Two-dimensional He₂³⁺ at a bond length of 0.25 in a trap: finding a lower bound with a short, complete proof

An electron moves in the xz plane around two fixed nuclei on the z axis: A, of charge 2, at z = −0.125, and B, of charge 2, at z = 0.125. Its distances are a from A, b from B and r from the origin. A harmonic trap of frequency 10 is centred on the origin. E is the ground-state energy. In atomic units, without the constant Coulomb energy between A and B,
  H = −∇²/2 + V, with V = −2/a − 2/b + 50r².
A large variational calculation gives E ≈ −16.8782 (computed). The task is to prove a lower bound without a basis set.

Use the elliptic coordinates λ = 4(a + b) and μ = 4(a − b), and let p = λ² − μ², so that λ ≥ 1, −1 ≤ μ ≤ 1 and V = 25(−1 + λ² + μ²)/32 − 32λ/p. The lowest state is unique and has no nodes, so it is a function of λ and μ that is even in μ. With Δ = ∇²,
  |∇λ|² = 64(λ² − 1)/p, |∇μ|² = 64(1 − μ²)/p, ∇λ·∇μ = 0, Δλ = 64λ/p, Δμ = −64μ/p.

The local energy of φ = exp(−S) is
  W = Hφ/φ = V + ΔS/2 − |∇S|²/2.
For any state ψ of this form, integration by parts gives ⟨ψ|H − W|ψ⟩ = ∫|∇ψ − ψ∇φ/φ|²/2 ≥ 0, so E ≥ inf W (Barta's inequality). Here S must be finite inside the region. It may have cusps, but no kink across a line, which would add a delta function to W. To be checked by hand, the proof must be short, so allow at most 20 terms in the numerator of W minus a constant, as one fraction in λ and μ. Limits are for ε → 0⁺. Proved bounds are rounded outwards.

A beam search adds simple terms to S one at a time, within that limit, with constants sized from the variational calculation. At each step it keeps up to three forms of S, judged by their gap to the computed E and the length of the numerator, and in all it tries about 140. The steps below retrace the start of the winning form, and show in hindsight that all but the last fall short of the final bound. Each new term is compared with others that are picked afterwards, from those that do clearly worse, or from the best few of those that are too long for the search.

Start with S = αλ, for which
  W = −32α²(λ² − 1)/p + 25(−1 + λ² + μ²)/32 + 32(α − 1)λ/p.
A search over simple configurations finds a few that bound inf W from above.
  At λ = 1, μ = 1 − ε (at B), εW tends to C₁ = 16α − 16, which must not be negative.
  At λ = 1.5, μ = 1 (on the axis, 0.063 from B), W is W₁ = −32α² + 192α/5 − 23451/640.
So inf W ≤ W₁ + C₁ = −32α² + 272α/5 − 33691/640 = −94471/3200 − 2(20α − 17)²/25. Whatever the coefficients, that is at most −29.

Some candidates for a term βf, with all the coefficients optimized (computed):
  f | terms in the numerator | best β | inf W
  ln(λ² + μ²) | 18 | −0.19 | −23.0
  μ²/(1 + μ²) | 22 | −0.30 | −23.8
  1/(3 + μ) + 1/(3 − μ) | 22 | −1.7 | −19.6
  ln(2 − μ²) | 14 | 0.17 | −21.3
  λμ⁴ | 12 | −0.044 | −22.7
  μ² | 6 | −0.14 | −18.8
The winning form has f = μ², for which Δf = 128(1 − 2μ²)/p, so that S = αλ + βμ² and
  W = 64β(1 − μ²)/p − 32α²(λ² − 1)/p + 25(−1 + λ² + μ²)/32 + 32(α − 1)λ/p − 64βμ²/p − 128β²μ²(1 − μ²)/p.
A search over simple configurations finds a few that bound inf W from above.
  At λ = 1.5, μ = 0.5 (0.13 from B), W is W₁ = −20α² − 12β² + 24α + 16β − 1461/64.
  At λ = 1.5, μ = 1 (on the axis, 0.063 from B), W is W₂ = −32α² + 192α/5 − 256β/5 − 23451/640.
  At λ = 1, μ = 0 (between A and B, in the midplane), W is W₃ = 32α + 64β − 32.
So inf W ≤ 2W₁/5 + 2W₂/5 + W₃/5 = −104α²/5 − 24β²/5 + 784α/25 − 32β/25 − 48301/1600, which is concave. Whatever the coefficients, that is at most −18.2.

Some candidates for a term γf, with all the coefficients optimized (computed):
  f | terms in the numerator | best γ | inf W
  ln(3 + λ) | 13 | −1.5 | −17.40
  ln(2 + μ) + ln(2 − μ) | 14 | −0.089 | −18.69
  λμ² | 10 | no gain (meaning under about 1% of what is left to gain)
  μ⁴ | 8 | 0.0038 | −18.67
  μ²/(1 + μ²) | 22 | −0.010 | −18.73
  λ² | 7 | 0.041 | −17.09
The winning form has f = λ², for which Δf = 128(2λ² − 1)/p, so that S = αλ + βμ² + γλ².
The winning form has two more terms, μ⁴ and ln(λ), which raise inf W to about −16.933 (computed). But no short proof is found beyond this step, so stop here.
This step's optimum has α ≈ 0.662, β ≈ −0.132 and γ ≈ 0.0410. To leave room to round the coefficients, aim for E ≥ −17.1. No short proof of that is found, so settle for E ≥ −17.2.

Round the coefficients to fractions one at a time, optimizing the rest again. Repeat with larger denominators, and keep the shortest proof found. With S = 0.665λ − 0.13μ² + 0.04λ²,
  p(V + 17.2) = −32λ + 16.41875λ² + 0.78125λ⁴ − 16.41875μ² − 0.78125μ⁴
  pΔS/2 = −2.56 + 21.28λ + 5.12λ² + 16.64μ² − 8.32
  p|∇S|²/2 = 32(0.665 + 0.08λ)²(λ² − 1) + 2.1632μ²(1 − μ²)
The variables separate, as p(W + 17.2) = F + G with
  F = 11.5912 − 7.3152λ + 7.59235λ² − 3.4048λ³ + 0.57645λ⁴
  G = −8.32 − 1.94195μ² + 1.38195μ⁴
Numerically, F is lowest near λ = 1.02, at 9.040, and G near μ = 0.84, at −9.002. As p > 0, it is enough to prove F ≥ 9.02 and G ≥ −9.02.
Clearing the denominators of F,
  N = 20000(F − 9.02) = 51424 − 146304λ + 151847λ² − 68096λ³ + 11529λ⁴
Put λ = 1 + v, with v ≥ 0. Then
  N = 400 − 782v + 16733v² − 21980v³ + 11529v⁴
Rounding each coefficient down gives N ≥ 10Q, where
  Q = 40 − 79v + 1600v² − 2200v³ + 1100v⁴
    Its terms come closest to cancelling near v = 1.2, so try simple squares, including some that are small there, and choose among them by linear programming:
    = 20(1 − v)²(2 + 55v²) + v + 460v²
Clearing the denominators of G,
  M = 20000(9.02 + G) = 14000 − 38839μ² + 27639μ⁴
Using the symmetry, take 0 ≤ μ ≤ 1. Then rounding each coefficient down gives M ≥ 100R, where
  R = 140 − 389μ² + 276μ⁴
    Its terms come closest to cancelling near μ² = 0.71, so try simple squares, including some that are small there, and choose among them by linear programming:
    = 28(5 − 7μ²)²/5 + 3μ² + 8μ⁴/5
In the final forms, every term is a product of squares and of factors that are nonnegative in the allowed ranges, so W ≥ −17.2 everywhere, and E ≥ −17.2.